Quantum Max Cut on a 3-regular graph with 8 vertices and 12 edges, with weights

On 8 qubits, hᵢⱼ = (1 − SWAPᵢⱼ)/2 projects on a singlet. Bound the top eigenvalue λ of Σ w hᵢⱼ over the 12 edges:
w = 3 on 2–8, 3–8, 5–7, 6–7
w = 1 on 1–2, 1–4, 1–6, 2–3, 3–4, 4–5, 5–6, 7–8

Bounds are rounded outwards (lower ones down, upper ones up). Percentages come from the printed bounds, and the share of λ that the matching achieves is rounded down.

Any state's score bounds λ from below. A maximum cut, {1,4,7,8} | {2,3,5,6}, misses 1–4, 2–3, 5–6, 7–8, and scores 16/2 as a product state. Singlets on the matching 1–2, 3–8, 4–5, 6–7 leave 1/4 on the other edges, and score 8 + 12/4 = 11.

From above, a star of d edges has Σh ≤ (d+1)/2, so the positive parts of 2⟨h⟩ − 1 form a fractional matching. Its dual, yᵢ + yⱼ ≥ w with y = 5/2 on {7,8} and 1/2 on {1…6}, gives λ ≤ (20 + 8)/2 = 14.

Squares of Hermitian operators are nonnegative, and expand by h² = h and {hᵢⱼ, hᵢₖ} = (hᵢⱼ + hᵢₖ − hⱼₖ)/2. Images are under the 4 symmetries generated by (1 4)(2 3)(5 6) and (1 4)(2 5)(3 6)(7 8).
  (7 − 4(h₁₂ + h₁₆) − 2h₁₄)² = 49 − 28(h₁₂ + h₁₆) − 16h₁₄ − 4(h₂₄ + h₄₆) − 8h₂₆, weight 3, 2 images
  (3 − 2(h₁₂ + h₂₈))² = 9 − 6(h₁₂ + h₂₈) − 2h₁₈, weight 2, 4 images
  (5 − 3(h₂₈ + h₃₈) − h₇₈)² = 25 − 15(h₂₈ + h₃₈) − 6h₇₈ − 4.5h₂₃ − 1.5(h₂₇ + h₃₇), weight 8, 2 images
  (3 − 2(h₂₃ + h₂₈ + h₃₈))² = 9 − 6(h₂₃ + h₂₈ + h₃₈), weight 26, 2 images
The weighted sum is ≥ 0, with constant 2×3×49 + 4×2×9 + 2×8×25 + 2×26×9 = 1234. Dropping non-edges, each coefficient of −h should reach 96w:
  1–2, 1–6, 3–4, 4–5: 3×28 + 2×6 = 96
  1–4: 2×3×16 = 96
  2–3, 5–6: 8×4.5 + 26×6 = 192
  2–8, 3–8, 5–7, 6–7: 2×6 + 8×15 + 26×6 = 288
  7–8: 2×8×6 = 96
So λ ≤ 1234/96 < 12.8542.

Diagonalization certifies 11.76827 ≤ λ ≤ 11.76828. Measured from the lower end, the stars are 19% off and these squares 9.2%. At level k of a hierarchy, a semidefinite program finds the best sum of squares of degree-k polynomials in Paulis or swaps:
  Pauli level 1 (10 moments): λ ≤ 15.0810, 28% off
  swap level 1 (73 moments): λ ≤ 11.9772, 1.8% off
  Pauli level 2 (73 moments): λ ≤ 11.7950, 0.23% off
  swap level 1 plus products of two edges (187 moments, 0.1 s): λ ≤ 11.76828, <0.001% off

Uncertified ⟨h⟩ at swap level 1 (in brackets, the top eigenstate), for one edge of each symmetry class: 0.61 (0.66) on 1–2, 0.49 (0.07) on 1–4, 0.08 (0.04) on 2–3, 0.71 (0.73) on 2–8, 0.36 (0.21) on 7–8. The relaxation puts 4.090 on the 10 pairs within {1,2,3,4,8}, where a total spin ≥ 1/2 allows (5 − 1)(5 + 3)/8 = 4. That constraint with its symmetry images gives 11.9303, closing 22% of the gap.

Total spin 4 scores 0. For each lower total spin S, the top eigenvalue, and its bound from swap level 1 with ⟨hS²⟩ = S(S+1)⟨h⟩ imposed:
  S = 3, irrep [7,1], dimension 8 − 1 = 7: x/2 ≈ 5.345, where x² − 12x + 14 = 0; bound 5.352
  S = 2, irrep [6,2], dimension 28 − 8 = 20: 9.667; bound 9.744
  S = 1, irrep [5,3], dimension 56 − 28 = 28: 11.408; bound 11.544
  S = 0, irrep [4,4], dimension 70 − 56 = 14: 11.768; bound 11.862
Only S = 0 has a bound reaching λ.

By the printed squares alone, the matching achieves 11/12.8542 ≥ 85.5% of λ.